Two-mode Dicke model of 5 + 5 qubits with a diamagnetic term and a direct dipole coupling

Qubits with Pauli matrices X, Y, Z form groups of N = 5 and 5, and Σₛ sums over group s. They couple to two untruncated modes through q = a + a†, q′ = b + b† and yₛ = ΣₛXᵢ/√Nₛ. In units of a's quantum,
H = a†a + 4b†b + 0.5Σ₁Zᵢ + 2Σ₂Zᵢ + 0.1q² + 0.4qy₁ + 0.4qy₂ − 0.4q′y₁ + 0.2q′y₂ + 0.1y₁y₂.
Enclose the ground energy E over all spin sectors, and ⟨q²⟩.

Bounds and percentage ranges are rounded outwards (lower ends down, upper ends up), and product states' energies are rounded up. Gaps and percentage errors come from the printed numbers.

With |A|² = A†A, a†a = |a − a†|²/4 + q²/4 − 1/2, so the commuting coordinates x = (q, q′, y₁, y₂) have the potential xᵀKx/4, with K = [1.4, 0, 0.8, 0.8; 0, 4, −0.8, 0.4; 0.8, −0.8, 0, 0.2; 0.8, 0.4, 0.2, 0]. The qubits' splittings are Δ = 1, 4. If each group were an oscillator (Holstein–Primakoff), the squared frequencies would be the eigenvalues of diag(1, 4, 1, 4)(K + diag(0, 0, 1, 4)), so z⁴ − 34.4z³ + 325.72z² − 540.704z + 117.3504 = 0 and z ≈ 0.255, 1.77, 14.7, 17.7. The unrounded roots estimate E as (Σ√z − 10)/2 − 12.5 ≈ −12.5633. A product state with ⟨X⟩ = 0, 0, and each mode in its best Gaussian state, gives E ≤ −12.4083. Ritz's method on 17856 permutation-symmetric states about it gives E ≤ −12.5543, a gain of C ≈ 0.146.

From below, subtract |A|²/4 for one operator A on each mode and each qubit, as if the ground state were a Gaussian in x.
For a: A = (a − a†) + 1.073q + 0.006q′ + 0.404y₁ + 0.155y₂. Its commutator leaves (1.073 − 1)/2 = 0.0365.
For b: A = 2(b − b†) + 0.012q + 1.99q′ − 0.334y₁ + 0.101y₂. Its commutator leaves (3.98 − 4)/2 = −0.01.
For a qubit of group 1: A = −icY + 1.044(X − y₁/√5) + (0.387q − 0.16q′ + 0.898y₁ + 0.033y₂)/√5. Its own X has the weight 1.044 + (0.898 − 1.044)/5 = 1.0148, so c = 1/1.0148 ≈ 0.98542 makes the commutator supply 0.5Z. In the sum over the group, Σ(X − y/√N)² = N − y² and its cross terms cancel, so the group costs 5(c² + 1.044²)/4 ≤ 2.5763.
For a qubit of group 2: A = −icY + 2.005(X − y₂/√5) + (0.309q + 0.101q′ + 0.07y₁ + 1.995y₂)/√5. Its own X has the weight 2.005 + (1.995 − 2.005)/5 = 2.003, so c = 4/2.003 ≈ 1.9970, and the cost is 5(c² + 2.005²)/4 ≤ 10.0101.
Let W's rows be the linear forms in x that end each A. What is left of K is
K + diag(0, 0, 1.044², 2.005²) − WᵀW = [0.003277, 0.000393, 0.00136, 0.003247; 0.000393, 0.004063, −0.001154, 0.001865; 0.00136, −0.001154, 0.00386, 0.00183; 0.003247, 0.001865, 0.00183, 0.004685].
That is positive semidefinite, with the nonzero pivots 0.0033, 0.0040, 0.0029, 6.0e-4, so E ≥ 0.0365 − 0.01 − 2.5763 − 10.0101 = −12.5599.

With more digits, and with parts of W left out:
restriction | lower bound | gap/C | time
no x in the modes' A (adiabatic) | −15.003 | 17 | 10 ms
W diagonal | −13.628 | 7.4 | 10 ms
no q or q′ in the qubits' A | −12.717 | 1.1 | 10 ms
no y in the modes' A | −12.778 | 1.5 | 10 ms
no restriction | −12.5561 | 0.012 | 10 ms
The oscillator estimate is too low by 4.9% to 6.2% of C.

Re-optimized squares give H + 0.05q² ≥ −12.5025 and H − 0.05q² ≥ −12.618. Subtracting E ≤ −12.5543 and dividing shows 1.036 ≤ ⟨q²⟩ ≤ 1.274 in the ground state, where a's vacuum has 1.

With one thing changed, and C taken afresh in each row:
change | product state's ⟨X⟩ | its energy | oscillator estimate | E | gap/C
mode–qubit couplings × 0.25 | 0, 0 | −12.4083920 | −12.4180592 | [−12.4180412, −12.4180373] | 4.0e-4
× 0.5 | 0, 0 | −12.408392 | −12.442081 | [−12.441863, −12.441817] | 0.0014
× 0.75 | 0, 0 | −12.40839 | −12.48644 | [−12.48510, −12.48479] | 0.0041
× 1.5 | 0.757, 0.167 | −12.640 | unstable | [−12.963, −12.895] | 0.27
× 2 | 0.948, 0.482 | −14.311 | unstable | [−14.592, −14.437] | 1.2
each N × 4 | 0, 0 | −49.90839 | −50.06326 | [−50.06123, −50.06053] | 0.0046
each N × 20 | 0, 0 | −249.90839 | −250.06326 | [−250.06286, −250.06267] | 0.0012